Ground-state energy of a 1:2 mixture of parallel dipoles with Z = 1 and 8 in 2 dimensions

Classical parallel dipoles of the species P and Q, with moments Z = 1 and 8, fill a plane in the proportions 1:2. The pair energy is Z_i Z_j/r³. The dipoles are normal to the plane, and there is one per unit area on average. Bound E₀, the infimum of the energy per formula unit PQ₂ over all periodic arrangements, with any cell.

Bounds are rounded outwards (lower ones down, upper ones up). Gaps and other differences come from the printed bounds.

Write 1/r³ = (2/√π) ∫ √τ exp(−τr²) dτ. Each Gaussian is nonnegative and so is its transform, so it contributes at least the larger of 0 and ½[(289/3)π/τ − 129], from the mean density and ΣZ² = 129. They cross at τ = (289/387)π. Integrating gives Onsager's smearing bound, E₀ ≥ (4π/3) × 129 × (289/387)^(3/2) ≥ 348.7.

A crystal with the energy ε per particle at density 1 has ερ^(3/2) at density ρ. Coexisting crystals at equal pressure then have the mean energy ⟨ε^(2/5)⟩^(5/2), so the table gives ε^(2/5). It has the pure crystals and the best compounds tried (overall or for this composition), whose free parameters are tuned within a range.
formula | structure type | if unmixed | change | value, at most
P | triangular | – | – | 1.816362
Q | triangular | – | – | 9.586815
PQ | checkerboard | 5.701589 | −0.070 | 5.631502
PQ₂ | double rows (b/a = 3.73) | 6.996664 | −0.048 | 6.948867
PQ₂ | snub square | 6.996664 | −0.047 | 6.949309
PQ₂ | Lieb | 6.996664 | −0.0069 | 6.989744
P₂Q | double rows (b/a = 2.44) | 4.406513 | −0.078 | 4.328155
P₂Q | centred honeycomb | 4.406513 | −0.069 | 4.337037
P₃Q | centred kagome | 3.758975 | −0.032 | 3.727051
P₄Q | squares in squares | 3.370453 | −0.067 | 3.303016
P₆Q | triangles in triangles | 2.926427 | −0.033 | 2.893772
The lowest combination with the right composition is PQ₂, with E ≤ 381.862. Here PQ₂ is c2mm with a = 1.269 and b/a = 3.727, Q at (0, 0.364), P at (0, 0).

More generally, replace each pair energy by a smooth h_ij(r) that is no larger. If the matrix of Fourier transforms ĥ_ij(k) is positive semidefinite, the sum of h over all pairs and self-pairs is a sum of squares over k, so keeping k = 0 alone gives E₀ ≥ [Σ n_i n_j ĥ_ij(0)/3 − Σ n_i h_ii(0)]/2, where n = 1, 2. A semidefinite program takes h_ij as a Gaussian-smoothed pair energy plus a polynomial in r² times a Gaussian, and interval arithmetic verifies it. Its dual is the relaxed optimum, a set of neighbour shells (uncertified, and counted only above 0.02 neighbours) that no crystal need have. The table has the nearest shell of each kind of pair. Gaps are relative to the size of the upper bound.
method | P around P | Q around P | Q around Q | lower bound | gap | seconds (per Gaussian width)
Gaussians | – | – | – | 348.7 | 8.7% | –
degree 3 | – | 4.32 at 0.92 | 5.62 at 1.29 | 380.23 | 0.43% | 0.8
degree 7 | 3.41 at 1.73 | 4.16 at 0.92 | 5.07 at 1.26 | 381.444 | 0.11% | 1.2
degree 15 | 3.23 at 1.73 | 4.1 at 0.91 | 4.99 at 1.26 | 381.625 | 0.062% | 2.6
degree 25 | 3.02 at 1.71 | 4.1 at 0.92 | 4.98 at 1.26 | 381.627 | 0.062% | 3.8
So 381.627 ≤ E₀ ≤ 381.862. For comparison, PQ₂ has 2 P around P at 1.27, 4 Q around P at 0.90 and 2 Q around Q at 1.25.

Do the species mix? For one species with Z = 1 at density 1, the same method proves an energy ε of at least 4.4463725 per particle. By scaling, a fully separated state, whatever its crystals, has E ≥ 3[Σ n (Z²ε)^(2/5)/3]^(5/2) ≥ 388.462, and the pure crystals above give E ≤ 388.463. The combination above is lower, so mixing saves between 6.6 and 6.836 per formula unit.